Whole electrons as constraints: BSe as its bond stretches, (7e, 7o)

The bond length is set to r = 1.74, 3.5, 4.3 and 5.6 Å. At each point H is the Coulomb Hamiltonian of 7 electrons in the 7 active orbitals of a ²B₂ CASSCF/cc-pVDZ solution, with 16 inner orbitals (9 a₁, 1 a₂, 3 b₁, 3 b₂) kept full. The orbitals are instead those of ²A₁ at 1.74 Å. This finite model is defined by its integrals in double precision, and its lower bounds say nothing about the continuum.

The active orbitals are rotated to diagonalize their Löwdin population on one side of the bond, A (B), assigned to A if that exceeds ½, and made natural within each side. At 5.6 Å, A has orbitals 1, 2, 3 and 4 of these (C2v labels):
1 (a₁): B 2sσ
2 (a₁): B 2pσ
3 (b₁): B 2pπ
4 (b₂): B 2pπ
5 (b₁): Se 4pπ
6 (a₁): Se 4pσ
7 (b₂): Se 4pπ

E(r) is H's lowest doublet eigenvalue, in millihartree (mEh) from −2424.516 hartree, and the stretching energy is E(5.6 Å) − E(1.74 Å). Do the density-matrix lower bounds share out fractions of an electron, and what does it buy to forbid that?

Energy bounds are rounded outwards (lower ones down, upper ones up). The gaps and percentages that follow come from the printed numbers.

⟨H⟩ is linear in the one- and two-electron density matrices (the moments), so its minimum under conditions that every state obeys is a lower bound, here certified in interval arithmetic. The minimizing moments are called the optimum. With annihilators a, occupations n = a†a and their total N, ⟨B†B⟩ ≥ 0 for any linear combination B of monomials aa (D), a†a† (Q) or a†a (G). For aaa (T1) or a†aa (T2), the three-electron terms cancel in ⟨B†B + BB†⟩ ≥ 0. With S_z = S = 1/2, the sum rules are ⟨X(N↑ − 4)⟩ = ⟨X(N↓ − 3)⟩ = ⟨XS₊⟩ = 0 for X = 1 or a†a.

A count K, meaning a sum of occupations with integer coefficients, has integer eigenvalues, so ⟨(K − j)(K − j − 1)⟩ ≥ 0 for every whole j. This cut is linear in the moments. It says that if ⟨K⟩ has the fractional part f, then K's variance is at least f(1 − f), where G only asks for 0.

Full CI gives a numerically exact trial state Ψ, and a stretching energy of 162.36 mEh. Each lower bound below is followed by its gap to the trial energy, as a share of that. N_A counts the active electrons on A, and is listed by its mean and variance (rounded and uncertified). A ! marks a variance that no state could have.
r | E ≤ | N_A in Ψ | E ≥ by DQG | its N_A | E ≥ by DQG+T1+T2 | its N_A
1.74 Å | −0.414 | 3.078, 0.714 | −9.86 (5.8%) | 3.094, 0.675 | −0.935 (0.32%) | 3.080, 0.708
3.5 Å | 150.27 | 2.936, 0.107 | 131.87 (11%) | 2.890, 0.107 | 147.31 (1.8%) | 2.889, 0.091 !
4.3 Å | 160.283 | 2.992, 0.014 | 147.23 (8.0%) | 2.892, 0.017 ! | 157.11 (2.0%) | 2.913, 0.013 !
5.6 Å | 161.946 | 3.000, 0.000 | 149.57 (7.6%) | 2.900, 0.002 ! | 158.64 (2.0%) | 2.919, 0.002 !
So at 5.6 Å, DQG and DQG+T1+T2 share the charge between the sides as no state or mixture of states could.

At 5.6 Å, Ψ has the leading weights |2100211⟩ 0.945, |0102211⟩ 0.027, |0120211⟩ 0.027, |2000221⟩ 0.00029 (digits are occupations), and the mean occupations 1.89, 1.00, 0.05, 0.05, 2.00, 1.00, 1.00. The DQG optimum has 1.81, 0.82, 0.13, 0.14, 1.98, 1.08, 1.04. A search over coefficients 0 and ±1 now adds, at first one at a time, cuts that are violated by over 0.001 (n with no arrow counts both spins). Each line describes the optimum under the cuts above it, only the first few are shown, and a sum marked ≈ was taken before rounding. From DQG, each line's cut is the best of up to six tried, except an opening one for N_A.

From DQG, where E ≥ 149.57:
K = N_A = n₁ + n₂ + n₃ + n₄ has the mean 1.811 + 0.825 + 0.128 + 0.136 ≈ 2.900 and, from its terms' variances and covariances, the variance 0.337 + 0.152 + 0.192 + 0.197 + 2(−0.037 − 0.159 − 0.158 − 0.047 − 0.054 + 0.017) ≈ 0.002, below 0.900×0.100 = 0.090 (in Ψ, 3.000 and 0.000). Imposing ⟨(K − 2)(K − 3)⟩ ≥ 0 gives E ≥ 152.72, with 25% of the gap closed.
K = n₁↓ + n₂↑ + n₃↑ + n₄↑ + n₅↑ + n₆↑ + n₇↑ − n₁↑ − n₂↓ − n₃↓ − n₄↓ has the mean 2.407 and the variance 0.143, below 0.407×0.593 = 0.241 (in Ψ, 2.334 and 0.222). Imposing ⟨(K − 2)(K − 3)⟩ ≥ 0 gives E ≥ 153.02, with 28% of the gap closed so far.
K = n₁↓ + n₂ + n₅ + n₆ − n₁↑ − n₇ has the mean 2.910 and the variance 0.034, below 0.910×0.090 = 0.082 (in Ψ, 3.000 and 0.000). Imposing ⟨(K − 2)(K − 3)⟩ ≥ 0 gains next to nothing.
K = n₁↑ + n₃↓ + n₄↓ − n₅↑ − n₇↑ has the mean −0.746 and the variance 0.159, below 0.254×0.746 = 0.189 (in Ψ, −0.834 and 0.139). Imposing ⟨K(K + 1)⟩ ≥ 0 gains next to nothing.
K = n₁↓ + n₇↓ − n₁↑ has the mean 0.204 and the variance 0.128, below 0.204×0.796 = 0.162 (in Ψ, 0.166 and 0.139). Imposing ⟨K(K − 1)⟩ ≥ 0 gives E ≥ 153.09, with 28% of the gap closed so far.

From DQG+T1+T2, where E ≥ 158.64:
K = N_A = n₁ + n₂ + n₃ + n₄ has the mean 2.919 and the variance 0.002, below 0.919×0.081 = 0.074 (in Ψ, 3.000 and 0.000). Imposing ⟨(K − 2)(K − 3)⟩ ≥ 0 gives E ≥ 161.344, with 82% of the gap closed.
K = n₁↑ + n₅↑ + n₆↑ − n₁↓ has the mean 1.8125 and the variance 0.1484, below 0.8125×0.1875 = 0.1523 (in Ψ, 1.8328 and 0.1392). Imposing ⟨(K − 1)(K − 2)⟩ ≥ 0 gains next to nothing.

At 3.5 Å, the orbitals are 1 [B 2sσ, a₁], 2 [B 2pσ, a₁], 3 [B 2pπ, b₁], 4 [B 2pπ, b₂], 5 [Se 4pπ, b₁], 6 [Se 4pσ, a₁] and 7 [Se 4pπ, b₂], with the first 4 on A. Ψ has the leading weights |2100211⟩ 0.758, |2010121⟩ 0.081, |2000221⟩ 0.079, |0102211⟩ 0.022, and the mean occupations 1.89, 0.85, 0.14, 0.06, 1.91, 1.16, 1.00. The DQG optimum has 1.79, 0.60, 0.38, 0.13, 1.60, 1.38, 1.13.

From DQG, where E ≥ 131.87:
K = n₂↓ + n₅ + n₆↓ + n₇ has the mean 0.351 + 1.602 + 0.589 + 1.129 ≈ 3.671 and, from its terms' variances and covariances, the variance 0.228 + 0.241 + 0.242 + 0.116 + 2(0.067 − 0.205 + 0.010 − 0.087 − 0.101 − 0.010) ≈ 0.172, below 0.671×0.329 = 0.221 (in Ψ, 3.844 and 0.138). Imposing ⟨(K − 3)(K − 4)⟩ ≥ 0 gives E ≥ 132.35, with 2.6% of the gap closed.
K = n₁↑ + n₂↓ + n₃↓ + n₄↓ + n₅↓ + n₆↓ + n₇↓ − n₁↓ − n₂↑ − n₃↑ − n₄↑ has the mean 1.602 and the variance 0.179, below 0.602×0.398 = 0.240 (in Ψ, 1.667 and 0.240). Imposing ⟨(K − 1)(K − 2)⟩ ≥ 0 gives E ≥ 132.67, with 4.3% of the gap closed so far.
K = n₁ + n₂↑ + n₃ + n₄ has the mean 2.521 and the variance 0.231, below 0.521×0.479 = 0.250 (in Ψ, 2.392 and 0.251). Imposing ⟨(K − 2)(K − 3)⟩ ≥ 0 gives E ≥ 132.80, with 5.1% of the gap closed so far.
K = n₁ + n₂↓ + n₃ + n₄ has the mean 2.629 and the variance 0.210, below 0.629×0.371 = 0.233 (in Ψ, 2.631 and 0.248). Imposing ⟨(K − 2)(K − 3)⟩ ≥ 0 gives E ≥ 132.99, with 6.1% of the gap closed so far.

From DQG+T1+T2, where E ≥ 147.31:
K = N_A = n₁ + n₂ + n₃ + n₄ has the mean 2.8894 and the variance 0.0909, below 0.8894×0.1106 = 0.0984 (in Ψ, 2.9355 and 0.1067). Imposing ⟨(K − 2)(K − 3)⟩ ≥ 0 gives E ≥ 147.33, with 0.7% of the gap closed.
K = n₅ + n₆↓ + n₇ has the mean 3.319 and the variance 0.199, below 0.319×0.681 = 0.217 (in Ψ, 3.300 and 0.222). Imposing ⟨(K − 3)(K − 4)⟩ ≥ 0 gives E ≥ 147.61, with 10% of the gap closed so far.

The lower bounds after up to 94 such cuts each (at most 12 a round), with the share of each gap that the cut for N_A alone closes, and that all of them close (– if the search found none violated by over 0.001 at the start, or there was no gap):
r | DQG and cuts | N_A alone | all cuts | DQG+T1+T2 and cuts | N_A alone | all cuts
1.74 Å | −9.86 (5.8%) | – | 0% | −0.935 (0.32%) | – | –
3.5 Å | 133.40 (10%) | – | 8.3% | 147.62 (1.6%) | 0.7% (E ≥ 147.33) | 10%
4.3 Å | 150.30 (6.1%) | 17% (E ≥ 149.41) | 24% | 159.320 (0.59%) | 65% (E ≥ 159.157) | 70%
5.6 Å | 153.43 (5.2%) | 25% (E ≥ 152.72) | 31% | 161.363 (0.36%) | 82% (E ≥ 161.344) | 82%

At 5.6 Å, DQG with cuts (17 s, the whole search included) is still looser than DQG+T1+T2 without (4.3 s). In this orbital space the stretching energy is at least 149.57 − (−0.414) = 149.984 mEh by DQG, and at least 161.363 − (−0.414) = 161.777 by DQG+T1+T2 and cuts.